Bound states of a waveguide dead end with one lead

· ← A · B ·
· · C D E ·
· · F G H I
J K L M · ·

A to M are unit squares. The arrow continues its row or column to infinity. With hard walls, bound the eigenvalues λₙ of −∇² below the continuum.

Bounds are rounded outwards (lower ones down, upper ones up). Gaps and binding energies come from the printed numbers.

The lead is 1 wide, so the continuum's edge is π² = 9.869604. Hersch's method gives each shared border its own number p, and adds p∫ψ² over that border to the energy on one side and −p∫ψ² on the other, which changes nothing in total. Each piece then separates into intervals with these Robin coefficients at their ends (∞ at walls), and λ₁ is at least the lowest piece's level. The table gives each interval's two coefficients and its ground state, with rounded constants and coordinates measured within the piece, and adds up the exact levels, each rounded down.

piece | x ends: ground state | y ends: ground state | level ≥
A | (2.73, ∞): sin(2.42(1−x)) | (−1.94, ∞): sinh(1.85(1−y)) | 5.84 − 3.41 = 2.43
B | (∞, ∞): sin(πx) | (−2.75, ∞): sinh(2.73(1−y)) | 9.86 − 7.44 = 2.42
C | (∞, −0.24): sin(1.40x) | (−0.42, 1.94): sin(0.680(1−y) + 0.34) | 1.96 + 0.46 = 2.42
D | (0.24, 0.32): cos(0.730x − 0.32) | (−0.28, ∞): sin(1.37(1−y)) | 0.53 + 1.87 = 2.40
E | (−0.32, ∞): sin(1.34(1−x)) | (−0.43, 2.75): sin(0.793(1−y) + 0.28) | 1.78 + 0.62 = 2.40
F | (∞, −0.39): sin(1.27x) | (0.42, 0.42): cos(0.886y − 0.44) | 1.62 + 0.78 = 2.40
G | (0.39, 1.08): cos(1.11x − 0.34) | (1.2, 0.28): cos(1.09y − 0.83) | 1.23 + 1.18 = 2.41
H | (−1.08, 2.75): sinh(0.923(1−x) + 0.35) | (∞, 0.43): sin(1.80y) | −0.86 + 3.25 = 2.39
I | (−2.75, ∞): sinh(2.73(1−x)) | (∞, ∞): sin(πy) | −7.44 + 9.86 = 2.42
J | (∞, −2.75): sinh(2.73x) | (∞, ∞): sin(πy) | −7.44 + 9.86 = 2.42
K | (2.75, −2.73): sinh(2.73x + 2.8) | (∞, ∞): sin(πy) | −7.46 + 9.86 = 2.40
L | (2.73, −0.3): sin(0.930x + 0.33) | (∞, −0.42): sin(1.25y) | 0.86 + 1.55 = 2.41
M | (0.3, ∞): sin(1.74(1−x)) | (∞, −1.2): sinh(0.790y) | 3.03 − 0.63 = 2.40

The lead at A, with p = −2.73, has π² − 2.73² ≥ 2.41. So λ₁ ≥ 2.39.

Cutting off a lead 1.5 widths down with a Robin wall of coefficient κ leaves a tail that costs at least its threshold minus κ². So λₙ is at least the smaller of that and the cut region's n-th level, which finite elements bound by Lehmann–Goerisch. The same functions, with tails that decay at the rate κ, give upper bounds. Binding is the edge minus the upper bound.

n | κ | lower | upper | binding/edge | gap/binding
1 | 2.696 | 2.59468 | 2.59470 | 73.7% | 0.00027%
2 | 2.176 | 5.12950 | 5.12955 | 48.0% | 0.0011%
3 | 1.85 | 6.44426 | 6.44432 | 34.7% | 0.0018%
4 | 0.9509 | 8.96488 | 8.96507 | 9.16% | 0.021%
5 | 0.6196 | 9.48512 | 9.48549 | 3.89% | 0.096%

Neumann cuts at the arrows' tails leave level 6 at or above 10.38, so exactly five levels lie below the edge. The maps give the trial probabilities in percent (uncertified), with the sign of ψ, or ± where both signs matter.

n = 1, with under 1% in the lead:
 ·  · <1  · <1  ·
 ·  ·  7 18  6  ·
 ·  · 17 35  7 <1
<1 <1  5  5  ·  ·

n = 2, with under 1% in the lead:
  ·   ·  <1   ·  +1   ·
  ·   ·  <1 +11 +19   ·
  ·   · −15 ±10 +14  +1
 <1  −1 −18 −10   ·   ·

n = 3, with 1% in the lead:
  ·   ·  +5   ·  <1   ·
  ·   · +33 +12  −5   ·
  ·   ·  ±8  ±8 −10  −1
 <1  <1  −8  −9   ·   ·

n = 4, with 6% in the lead:
  ·   · +13   ·  +3   ·
  ·   ·  +7  ±3 +14   ·
  ·   ·  ±3 −19  ±2  <1
 +1  +7 +20  ±2   ·   ·

n = 5, with 24% in the lead:
  ·   · +26   ·  −2   ·
  ·   ·  ±5  −6  −7   ·
  ·   ·  −3  +8  +8  +1
 <1  −2  −4  +4   ·   ·